Borromean windows of AABB and its parts, in two-Yukawa wells

Particles move in the three-dimensional continuum at zero total momentum, with H = Σkᵢpᵢ² + gΣxᵢⱼ v(rᵢⱼ), p = −i∇ and v(r) = 2 exp(−3r)/r − exp(−r)/r. Here k = ħ²/2m is 1 for A and 1 for B, and x is 0 for AA, 1 for AB and 0.8 for BB. Like particles are bosons. For AAB, ABB and AABB, numbered as written, bound the critical g above which H has negative spectrum. Which can be bound while none of their parts is?

Bounds are rounded outwards (lower ones down, upper ones up), which can only narrow a proved window. The table's ratios come from the printed bounds, and are also rounded outwards.

Counting nodes at zero energy shows that p² + gv first binds at g₀ ∈ [2.9453, 2.9454]. So a pair binds at g₀(kᵢ + kⱼ)/x, which is in [5.890, 5.891] for AB and [7.363, 7.364] for BB.
If the kinetic energy T is at least Σaᵢⱼpᵢⱼ², with each pᵢⱼ conjugate to rᵢⱼ, then H ≥ 0 for g ≤ g₀ min(a/x). The naive shares (kᵢ + kⱼ)/(number of bodies − 1) drop each pair's overall motion, and Hall and Post's (kᵢ + kⱼ)(mᵢ + mⱼ)/Σm do not. Better still, take a simplex with squared edges Dᵢⱼ, put (Dⱼₗ − Dᵢₗ)/2Dᵢⱼ of each spectator's pₗ into pᵢⱼ, match T whenever pᵢ = −pⱼ and the rest vanish, and tune D until a is nearly proportional to x. Shares and their equations are exact rationals, used unrounded, and decimals of a/x are rounded down. In the other direction, a trial state has negative energy above g = ⟨T⟩/⟨−Σxv⟩.

AAB. For AB, the naive a/x = 1 gives 2.945, and Hall and Post's 4/3 gives 3.927. Edges D₁₂ = 38 and D₁₃ = 26 give p₁₂ = (p₁ − p₂)/2 and p₁₃ = (p₁ − p₃)/2 − (3/13)p₂. Matching needs
a₁₂ + (361/338) a₁₃ = 2
(1/4) a₁₂ + (725/676) a₁₃ = 2
so T = (4/363) p₁₂² + (676/363) (p₁₃² + p₂₃²). Now a/x ≥ 1.862, and nothing binds up to 5.484.

ABB. For AB and BB, the naive a/x = (1, 5/4) gives 2.945, and Hall and Post's (4/3, 5/3) gives 3.927. Edges D₁₂ = 21 and D₂₃ = 23 give p₁₂ = (p₁ − p₂)/2 + (1/21)p₃ and p₂₃ = (p₂ − p₃)/2. Matching needs
1.2046 a₁₂ + (1/4) a₂₃ ≈ 2
0.5998 a₁₂ + a₂₃ ≈ 2
so T ≈ 1.422 (p₁₂² + p₁₃²) + 1.147 p₂₃². Now a/x ≥ (1.422, 1.433), and nothing binds up to 4.188.

AABB. For AB and BB, the naive a/x = (2/3, 5/6) gives 1.963, and Hall and Post's (1, 5/4) gives 2.945. Edges D₁₂ = 60, D₁₃ = 47 and D₃₄ = 43 give p₁₂ = (p₁ − p₂)/2, p₁₃ = (p₁ − p₃)/2 − (13/94)p₂ − (2/47)p₄ and p₃₄ = (p₃ − p₄)/2. Matching needs
a₁₂ + 1.6297 a₁₃ ≈ 2
(1/4) a₁₂ + 1.4344 a₁₃ + (1/4) a₃₄ ≈ 2
0.8370 a₁₃ + a₃₄ ≈ 2
so T ≈ 0.006920 p₁₂² + 1.223 (p₁₃² + p₁₄² + p₂₃² + p₂₄²) + 0.9763 p₃₄². Now a/x ≥ (1.222, 1.220), and nothing binds up to 3.593.

Sums of correlated Gaussians (their number and time in brackets) give upper bounds. The last column is the critical g relative to the g at which one of the cluster's pairs first binds, so it is at most 1.
cluster | critical g ≥ | ≤, small basis | ≤, large basis | ratio
AAB | 5.484 | 5.957 (8, 0.2 s) | 5.852 (32, 1.1 s) | [0.930, 0.994]
ABB | 4.188 | 5.080 (8, 0.2 s) | 5.015 (32, 1.5 s) | [0.710, 0.852]
AABB | 3.593 | 4.522 (10, 0.6 s) | 4.489 (48, 17 s) | [0.609, 0.763]
AAB is bound with no bound part for 5.852 < g ≤ 5.890. ABB is bound with no bound part for 5.015 < g ≤ 5.890. AABB has negative spectrum before any pair does, but ABB is only excluded up to 4.188, so which of them binds first is undecided.